Seven quantum particles joined as a network of 9 bonds: bounds from springs

Seven distinguishable particles of mass 1 move in the one-dimensional continuum at zero total momentum. They are bonded along 12, 15, 16, 23, 24, 25, 34, 45, 67, and H = Σpᵢ²/2mᵢ + Σ_bonds v(r), with ħ = 1. Bound the ground-state energy E for v = ln r and v = r.

Bounds are rounded outwards (lower ones down, upper ones up), and the constants in their formulas in the safe direction. Percentages come from the printed numbers.

If the kinetic energy is at least Σap², with each p conjugate to its bond, then E is at least the sum of the lowest levels e(a) of ap² + v. The naive split divides each particle's 1/2m equally among its bonds. Any springs kr²/2 on the bonds give a split that wastes nothing: if their ground state has ⟨r²⟩ = (1/2)D on a bond, then a = kD²/2 and p = Σₗ⟨rₗ·r⟩pₗ/⟨r²⟩ (optimized Hall–Post). In the tables D, a and e are rounded down in turn, and sums count each bond of a row. For k = 1 the normal modes' z = ω² solve z⁶ − 18z⁵ + 127z⁴ − 442z³ + 778z² − 620z + 147 = 0, and are 0.391, 1.74, 2.55, 3.61, 4.57, 5.14, so Σω = ΣD ≈ 9.846.
bonds | naive a | D | a
12 | 1/6 + 1/8 = 7/24 | 1.032358 | 0.532881
15 | 1/6 + 1/6 = 1/3 | 1.058723 | 0.560447
16 | 1/6 + 1/4 = 5/12 | 1.254630 | 0.787048
23 | 1/8 + 1/4 = 3/8 | 1.074663 | 0.577450
24 | 1/8 + 1/6 = 7/24 | 0.963243 | 0.463918
25 | 1/8 + 1/6 = 7/24 | 0.964525 | 0.465154
34 | 1/4 + 1/6 = 5/12 | 1.099746 | 0.604720
45 | 1/6 + 1/6 = 1/3 | 1.042867 | 0.543785
67 | 1/4 + 1/2 = 3/4 | 1.355179 | 0.918255

For v = ln r, scaling gives e(a) ≥ −0.529838 + (ln a)/2. The best springs obey k ∝ 1/D, solved by iteration (0.06 s) and rounded.
bond | naive e | e at k = 1 | tuned k | D | a | e
12 | −1.1460 | −0.84457 | 0.91 | 1.08885 | 0.53944 | −0.83845
15 | −1.0792 | −0.81935 | 0.88 | 1.12330 | 0.55519 | −0.82407
16 | −0.9676 | −0.64958 | 0.63 | 1.56403 | 0.77054 | −0.66017
23 | −1.0203 | −0.80441 | 0.86 | 1.14991 | 0.56858 | −0.81215
24 | −1.1460 | −0.91387 | 1 | 0.99152 | 0.49155 | −0.88494
25 | −1.1460 | −0.91254 | 1 | 0.98787 | 0.48794 | −0.88862
34 | −0.9676 | −0.78134 | 0.83 | 1.18574 | 0.58348 | −0.79922
45 | −1.0792 | −0.83444 | 0.91 | 1.08364 | 0.53429 | −0.84325
67 | −0.6737 | −0.57248 | 0.54 | 1.83508 | 0.90923 | −0.57742
Summing over bonds gives E ≥ −9.2256 (naive), −7.13258 (k = 1) and −7.12829 (tuned k). Parabolas α + 4.1 kr²/2 that touch v lie above it, so envelope theory gives Σα + (1/2)Σω ≤ −9.9835 + 4.4472 × √4.1, and E ≤ −0.9786. A Gaussian with variances sD has ⟨H⟩ ≤ 1.1118/s + 4.5 ln s − 4.9039, so E ≤ −6.6953 at s = 0.247. Write it as exp(−ρ²/4s). Any function of this hyperradius ρ sees at most −0.74120∇² + 9 ln ρ − 12.175 in 6 dimensions, the operator that reproduces those terms, so E ≤ −6.8108.
Thus −7.12829 ≤ E ≤ −6.8108. Relative to ⟨T⟩ = 4.5, the three splits fall short by 54%, 7.2% and 7.1%, and the envelope misses by 130%. Tuning the springs closes 1% of the gap left at k = 1.

For v = r, scaling gives e(a) ≥ 1.01879 a^(1/3). The best springs obey k ∝ 1/√D, solved by iteration (0.06 s) and rounded.
bond | naive e | e at k = 1 | tuned k | D | a | e
12 | 0.6756 | 0.825964 | 0.96 | 1.055177 | 0.534431 | 0.826764
15 | 0.7063 | 0.839968 | 0.95 | 1.084244 | 0.558402 | 0.838945
16 | 0.7609 | 0.940629 | 0.85 | 1.356482 | 0.782018 | 0.938620
23 | 0.7346 | 0.848378 | 0.94 | 1.104436 | 0.573296 | 0.846338
24 | 0.6756 | 0.788675 | 1 | 0.974974 | 0.475287 | 0.795066
25 | 0.6756 | 0.789375 | 1 | 0.974388 | 0.474715 | 0.794747
34 | 0.7609 | 0.861528 | 0.93 | 1.133077 | 0.596996 | 0.857844
45 | 0.7063 | 0.831560 | 0.96 | 1.060025 | 0.539353 | 0.829294
67 | 0.9256 | 0.990236 | 0.8 | 1.512338 | 0.914866 | 0.989017
Summing over bonds gives E ≥ 6.6214 (naive), 7.716313 (k = 1) and 7.716635 (tuned k). Parabolas α + 1.61 kr²/2 that touch v lie above it, so envelope theory gives Σα + (1/2)Σω ≤ 3.0129 + 4.7325 × √1.61, and E ≤ 9.0178. A Gaussian with variances sD has ⟨H⟩ ≤ 1.1832/s + 7.6457 √s, so E ≤ 7.7577 at s = 0.458. Functions of its hyperradius see at most −0.78880∇² + 3.2536 ρ in 6 dimensions, so E ≤ 7.7449.
Thus 7.716635 ≤ E ≤ 7.7449. Relative to the best upper bound, the three splits fall short by 15%, 0.37% and 0.36%, and the envelope misses by 16%. Tuning the springs closes 1% of the gap left at k = 1.